A donor in a prolate valley and a parabolic well

The masses along x, y and z are 1, 1 and 2. In effective atomic units H = ½p_x² + ½p_y² + 0.25p_z² + 2.25z² − 1/r. Enclose E, the second level with L_z = m = 0 and even parity under z → −z, in the 3D continuum.

Bounds are rounded outwards (lower ones down, upper ones up). Gaps and percentages come from the printed numbers.

Without the attraction the spectrum starts at E₀ = 0.75, the zero-point energy of the well.

Lowering every inverse mass to 0.5 and dropping the harmonic term leaves a Coulomb level with n = 2, so E ≥ −1/(2·0.5·2²) ≥ −0.2500.

To prove E ≥ ε, show that H − ε has at most one negative eigenvalue. For a share t of the kinetic energy, write H − ε = [t(p² + λ²)/2 − 1/r] + W. The bracket is diagonal in the Sturmians, which are Coulomb functions with the common exponent λ and ⟨1/r⟩ = 1. Its entries are tλn − 1, with n = radial nodes + ℓ + 1, so only the first few are negative. W is a sum of squares ‖Xψ‖². Projecting each Xψ on a few Sturmians can only lower it, and leaves a finite matrix (Bazley–Fox).

Take t = 0.5, λ = 0.75 and ε = −0.1407, so that W = 0.25(p_x² + p_y²) + 2.25z² + 0.000075. Drop the last term, which is positive. Let c₁ to c₈ be ψ's coefficients on (nℓ) = 1s, 2s, 3s, 3d, 4s, 4d, 5s, 5d. The bracket is nonnegative on all others, and on these it gives
  −0.625c₁² − 0.25c₂² + 0.125c₃² + 0.125c₄² + 0.5c₅² + 0.5c₆² + 0.875c₇² + 0.875c₈².
Projected on n ≤ 3, the term in p_x² + p_y² adds
  0.1125(c₁ + (√2/3)c₂ − (√3/3)c₃ + (√6/3)c₄ − (1/3)c₅ + (1/3)c₆)²
  + 0.1250(c₂ − (√2/2)c₅ + (√2/2)c₆)².
The term in z² adds
  5.333(c₁ − (3√2/2)c₂ + √3 c₃ + √6 c₄ − (1/2)c₅ − c₆)²
  + 13.33(c₂ − √6 c₃ − (4√3/5)c₄ + (3√2/2)c₅ + (9√2/5)c₆ − (√10/5)c₇ − (2√7/5)c₈)².
The sum has the diagonal 4.82, 37.2, 96.1, 57.8, 61.9, 92.3, 6.21, 15.8. Eliminating c₈ down to c₁ gives the pivots 15.8, 1.17, 9.48, 1.12, 9.26, 0.386, 0.013, −0.591. With only one negative pivot, E ≥ −0.1407.

Now every square is projected on n ≤ N + 1 and ℓ ≤ max ℓ + 1. The upper bound is Rayleigh–Ritz's on n ≤ N, with its own λ, and both are checked in interval arithmetic.
N | max ℓ | functions | λ | t | lower | upper | gap/binding | seconds, given λ
2 | 1 | 2 | 1.7 | 0.2 | 0.13 | 3.5 | 20 | 0.04
3 | 2 | 4 | 1.7 | 0.17 | 0.21 | 2.0 | 11 | 0.02
5 | 4 | 9 | 1.7 | 0.13 | 0.36 | 1.16 | 4.8 | 0.02
7 | 6 | 16 | 1.7 | 0.102 | 0.44 | 0.90 | 2.7 | 0.03
10 | 9 | 30 | 2 | 0.065 | 0.522 | 0.77 | 1.5 | 0.03
14 | 13 | 56 | 2.5 | 0.039 | 0.563 | 0.655 | 0.55 | 0.03
20 | 17 | 108 | 3 | 0.028 | 0.5764 | 0.613 | 0.22 | 0.04
28 | 21 | 198 | 4 | 0.017 | 0.5792 | 0.596 | 0.10 | 0.08
40 | 27 | 378 | 5 | 0.012 | 0.5802 | 0.5852 | 0.030 | 0.2
55 | 35 | 684 | 6 | 0.0086 | 0.5804 | 0.5816 | 0.0071 | 0.6
The binding energy obeys 0.1684 ≤ E₀ − E ≤ 0.1696, and relative gaps use its lower end. The earlier lower bounds fall short of the best upper one by 494% (heaviest mass) and 429% (the worked projection).

At N = 28 and ε = 0.5792, W = 0.4915(p_x² + p_y²) + 0.2415|p_z − 3iz|² + 0.0765z² + 0.0093. Without the term in p_x² + p_y², the bound is −3.1; without |p_z − 3iz|², the bound is 0.14; without z², the bound is 0.566.

Keeping only the lowest angular momenta, at N = 28 and the same λ, with t searched afresh:
max ℓ | its weight in ψ at N = 55 (uncertified) | lower | upper
0 | 0.2787 | 0.27 | 2.8
2 | 0.2566 | 0.40 | 1.6
4 | 0.1826 | 0.483 | 1.12
6 | 0.1160 | 0.531 | 0.89
8 | 0.0699 | 0.566 | 0.77

The best Ritz function's moments (uncertified) are ⟨1/r⟩ ≈ 0.324, ⟨x² + y²⟩ ≈ 22.7, ⟨z²⟩ ≈ 0.165, ⟨p_x² + p_y²⟩ ≈ 0.303 and ⟨p_z²⟩ ≈ 1.53.

Other levels, bounded the same way:
sector | level | lower | upper | level − E ≥ | ≤
m = 1, even in z | 1 | 0.54174 | 0.54269 | −0.03986 | −0.03771
m = 0, even in z | 1 | −0.18493 | −0.18491 | −0.76653 | −0.76531

Varying the coefficient of z²:
coefficient of z² | E₀ | binding at least | at most
0.36 | 0.3 | 0.16089 | 0.16104
1.44 | 0.6 | 0.1649 | 0.1674
2.25 | 0.75 | 0.1684 | 0.1696